A particle in a polyiamond of 19 triangles

·· ▼A ▲B ▼C ▲D ▼E ▲F ··
▼G ▲H ▼I ▲J ▼K ▲L ▼M ▲N
·· ▼O ▲P ▼Q ▲R ▼S ·· ··

These equilateral triangles of side 1 are joined along their common edges. Bound the lowest eigenvalue λ₁ of the continuum −∇² with hard walls. How much must be known about the higher levels?

Bounds are rounded outwards (lower ones down, upper ones up), and the tabulated levels μ are rounded down and Ritz values up. Gaps come from the printed bounds.

The area is 19√3/4, so Faber–Krahn gives λ₁ ≥ 2.208. Along the three lattice directions, chord lengths ℓ are at most (4, 3, 3) in I, J, K and L; (3, 3, 3) in B, C, D, Q, R and S; (4, 3, 2) in H and M. Each chord costs at least π²/ℓ², |∇ψ|² is 2/3 of the three squared derivatives' sum, and no triangle, listed or not, has a smaller Σ1/ℓ² than the first, so λ₁ ≥ (2π²/3)(1/16 + 1/9 + 1/9) ≥ 1.873.

Crouzeix–Raviart functions are linear on each triangle and match only at edge midpoints. Their lowest level μ obeys μu = 16u − 4s, where s sums u over the other edges of an edge's two triangles. By Collatz–Wielandt, the largest s/u for any positive u on the 22 inner edges bounds μ from below:

edge | u | s | s/u ≤
AB | 32 | 43 + 66 = 109 | 3.407
BC | 43 | 32 + 66 + 48 = 146 | 3.396
BI | 66 | 32 + 43 + 63 + 88 = 226 | 3.425
CD | 48 | 43 + 43 + 77 = 163 | 3.396
DE | 43 | 48 + 77 + 21 = 146 | 3.396
DK | 77 | 48 + 43 + 94 + 79 = 264 | 3.429
EF | 21 | 43 + 29 = 72 | 3.429
FM | 29 | 21 + 52 + 24 = 97 | 3.345
GH | 28 | 63 + 33 = 96 | 3.429
HI | 63 | 66 + 28 + 33 + 88 = 215 | 3.413
HO | 33 | 28 + 63 + 22 = 113 | 3.425
IJ | 88 | 66 + 63 + 94 + 78 = 301 | 3.421
JK | 94 | 77 + 88 + 78 + 79 = 322 | 3.426
JQ | 78 | 88 + 94 + 42 + 43 = 267 | 3.424
KL | 79 | 77 + 94 + 52 + 46 = 269 | 3.406
LM | 52 | 29 + 79 + 46 + 24 = 178 | 3.424
LS | 46 | 79 + 52 + 26 = 157 | 3.414
MN | 24 | 29 + 52 = 81 | 3.375
OP | 22 | 33 + 42 = 75 | 3.410
PQ | 42 | 78 + 22 + 43 = 143 | 3.405
QR | 43 | 78 + 42 + 26 = 146 | 3.396
RS | 26 | 46 + 43 = 89 | 3.424

So μ ≥ 16 − 4×24/7 = 16/7, from DK, EF and GH. Liu's bound 1/λ₁ ≤ 1/μ + (0.1893h)² allows for what such functions miss on triangles of side h. With h = 1 it gives λ₁ ≥ 2.112. From above, take a continuous piecewise linear ψ with these values on the lattice with h = 1/2, where dots lie on the wall:

     ·   ·   ·   ·   ·   ·   ·
       ·   4   8  10   9   6   ·
 ·   ·   ·  11  17  17  13   6   ·
   ·   3  10  17  20  17  10   3   ·
     ·   6  13  17  16  10   ·   ·   ·
       ·   6   9  10   7   ·
         ·   ·   ·   ·   ·

With Σψ² = 3513 and Σψψ′ = 8848 over neighbouring pairs, λ₁ ≤ 32(10539 − 8848)/(10539 + 8848) ≤ 2.792. On finer meshes, the same two methods give:

h | edges | μ | lower | upper | gap/upper | time
1/2 | 101 | 2.5064 | 2.451 | 2.785 | 12% | 10 ms
1/4 | 430 | 2.569 | 2.554 | 2.663 | 4.1% | 20 ms
1/8 | 1772 | 2.592 | 2.588 | 2.626 | 1.4% | 40 ms
1/16 | 7192 | 2.600 | 2.599 | 2.614 | 0.57% | 0.3 s (also bounding λ₂ to λ₅)

The finest mesh also proves λ₂ ≥ ρ = 5.59. For a normalized trial state u of energy Λ < ρ and a field σ with div σ = −Λu, let η² = ∫|σ − ∇u|². Lehmann–Goerisch gives 1/λ₁ ≤ 1/Λ + ρη²/(Λ²(ρ − Λ)).

degree | triangles | η² | lower | upper Λ | gap/upper | time
2 | 76 | 0.022 | 2.581 | 2.6224 | 1.6% | 20 ms
4 | 76 | 0.00527 | 2.5999 | 2.6098 | 0.38% | 20 ms
2 | 124, graded | 0.0038 | 2.6028 | 2.6100 | 0.28% | 20 ms
4 | 172, graded | 2.53×10⁻⁵ | 2.606434 | 2.606482 | 0.0018% | 40 ms

Keep degree 4 without grading, whose lowest Ritz values are 2.6098, 5.627, 7.418 and 9.501. With n states, ρ must bound level n + 1 and exceed the n-th of these.

n | source of ρ | ρ | λ₁ ≥ | gap/2.6098
1 | two equal discs (Krahn–Szegő) | 4.41 | 2.596 | 0.53%
1 | h = 1/2 | 5.04 | 2.598 | 0.45%
1 | h = 1/4 | 5.44 | 2.599 | 0.41%
1 | h = 1/16 | 5.59 | 2.5999 | 0.38%
2 | h = 1/16 | 7.39 | 2.6015 | 0.32%
4 | h = 1/16 | 12.0 | 2.6030 | 0.26%